Electron capture from He⁺ (n = 2) into N⁶⁺ (n = 6)

An electron in ℝ³ has H = −½Δ − 7/r_A − 2/r_B in atomic units, with A and B fixed R apart. In ξ = (r_A+r_B)/R and η = (r_B−r_A)/R, the level 6hπ of NHe⁸⁺ has axial angular momentum m = 1, no node in ξ and 4 nodes in η, and 7iπ has one more in η (the names are those of the united atom). How close do their energies E come for 20 ≤ R ≤ 30?

Bounds are rounded outwards (lower ones down, upper ones up). Percentages and the tables' bounds on the gap come from the printed numbers.

A's n = 6 parabolic state with n₁ = 0, n₂ = 4 has E ≈ −49/72 − 2/R − 72/(7R²) − 2196/(49R³), and B's n = 2 state with n₂ = 0 has E ≈ −1/2 − 7/R + 21/(2R³). To order 1/R these uncertified curves meet at 5/(13/72) = 27.7, and with all their terms at 24.9. Their combinations have 4 + 0 = 4 or 5 nodes in η.

With E = −2p²/R², 2r_Ar_B(H−E) is the sum of X = −∂(ξ²−1)∂ + 1/(ξ²−1) + p²(ξ²−1) − 9Rξ on ξ > 1 and Y = −∂(1−η²)∂ + 1/(1−η²) + p²(1−η²) − 5Rη on |η| < 1. Both levels use X's lowest eigenvalue α, with Y's fifth or sixth β. Those never coincide, so 6hπ and 7iπ can't cross. As α + β grows with p and vanishes at a level, the level is above a trial energy exactly when α + β > 0 there. On Laguerre and Legendre series, X and Y are diagonal plus a sum of squares. Dropping the squares beyond a cut gives exact floors under α and β, and zeroing the coefficients beyond it gives ceilings.
At R = 24.884 and p = 15.5525, 6hπ has α ≤ −175.3436 and β ≤ 175.3430, so α + β ≤ −0.0006, and 7iπ has α ≥ −175.3437 and β ≥ 175.3442, so α + β ≥ 0.0005. In Y, 241.9(1−η²) − 124.4η crests at η = −0.26 with the value 257.9, 82.6 above 6hπ's β ≈ 175.3, so the electron has to tunnel from B to A.

At 24.884, cuts at N Laguerre and L Legendre terms give:
N | L | 6hπ | 7iπ | apart by at least | time
2 | 17 | [−0.835, −0.780] | [−0.789, −0.768] | overlap | 9 ms
2 | 19 | [−0.794, −0.780] | [−0.789, −0.779] | overlap | 10 ms
3 | 21 | [−0.78186, −0.78124] | [−0.78129, −0.78113] | overlap | 10 ms
3 | 24 | [−0.781286, −0.781253] | [−0.781269, −0.781244] | overlap | 10 ms
4 | 24 | [−0.7812576, −0.7812546] | [−0.7812478, −0.7812456] | 0.0000068 | 10 ms
4 | 27 | [−0.78125505, −0.78125497] | [−0.78124608, −0.78124600] | 0.00000889 | 20 ms

From 20 to 30 the two trade places. The last column has each one's probability (uncertified) of being on B's side of the crest in Y's potential.
R | 6hπ | 7iπ | gap ≤ | on B
20 | [−0.851, −0.850] | [−0.815, −0.814] | 0.037 | >0.99, <0.01
24.88 | [−0.781297, −0.781296] | [−0.781270, −0.781269] | 2.8×10⁻⁵ | 0.97, 0.03
24.883 | [−0.781265, −0.781264] | [−0.781254, −0.781253] | 1.2×10⁻⁵ | 0.80, 0.20
24.884 | [−0.781254978, −0.781254977] | [−0.781246010, −0.781246009] | 8.97×10⁻⁶ | 0.52, 0.48
24.885 | [−0.781248, −0.781247] | [−0.781237, −0.781236] | 1.2×10⁻⁵ | 0.23, 0.77
24.887 | [−0.781237, −0.781236] | [−0.781216, −0.781215] | 2.2×10⁻⁵ | 0.05, 0.95
30 | [−0.761, −0.760] | [−0.734, −0.733] | 0.028 | <0.01, >0.99

A table says nothing between its rows, but the product RE falls as R grows, by the virial theorem. So on a stretch [x, y] the gap is at least (y × 7iπ's floor at y − x × 6hπ's ceiling at x)/y. For instance,
on [29.02, 30], (29.02×0.763 − 30×0.734)/30 ≥ 0.00407;
on [28.23, 29.02], (28.23×0.766 − 29.02×0.742)/29.02 ≥ 0.00314;
on [27.59, 28.23], (27.59×0.769 − 28.23×0.748)/28.23 ≥ 0.00356;
on [24.88404, 24.88417], (24.88404×0.7812546 − 24.88417×0.7812447)/24.88417 ≥ 5.81×10⁻⁶;
on [24.88391, 24.88404], (24.88391×0.7812557 − 24.88404×0.7812457)/24.88404 ≥ 5.91×10⁻⁶;
on [24.88377, 24.88391], (24.88377×0.7812569 − 24.88391×0.7812468)/24.88391 ≥ 5.70×10⁻⁶;
on [20.24, 21.14], (20.24×0.846 − 21.14×0.805)/21.14 ≥ 0.00498;
on [20, 20.24], (20×0.85 − 20.24×0.813)/20.24 ≥ 0.0269.
98 stretches prove a gap of at least 5.00×10⁻⁶, 142 stretches (3.1 s) prove 8.20×10⁻⁶, and 229 stretches (4.2 s) prove 8.80×10⁻⁶. So the least gap is in [8.80×10⁻⁶, 8.97×10⁻⁶], which fixes it to 1.9%; its top end is 0.0018% of He⁺'s n = 2 binding energy.

The slopes of the two series differ by 5/R² − 20.6/R³ − 166/R⁴ = 0.00630 at R = 24.9. With that, Landau–Zener theory (no bound) gives even odds of capture in one passage at the radial speed π(8.97×10⁻⁶)²/(2 ln 2 × 0.00630) = 2.9×10⁻⁸.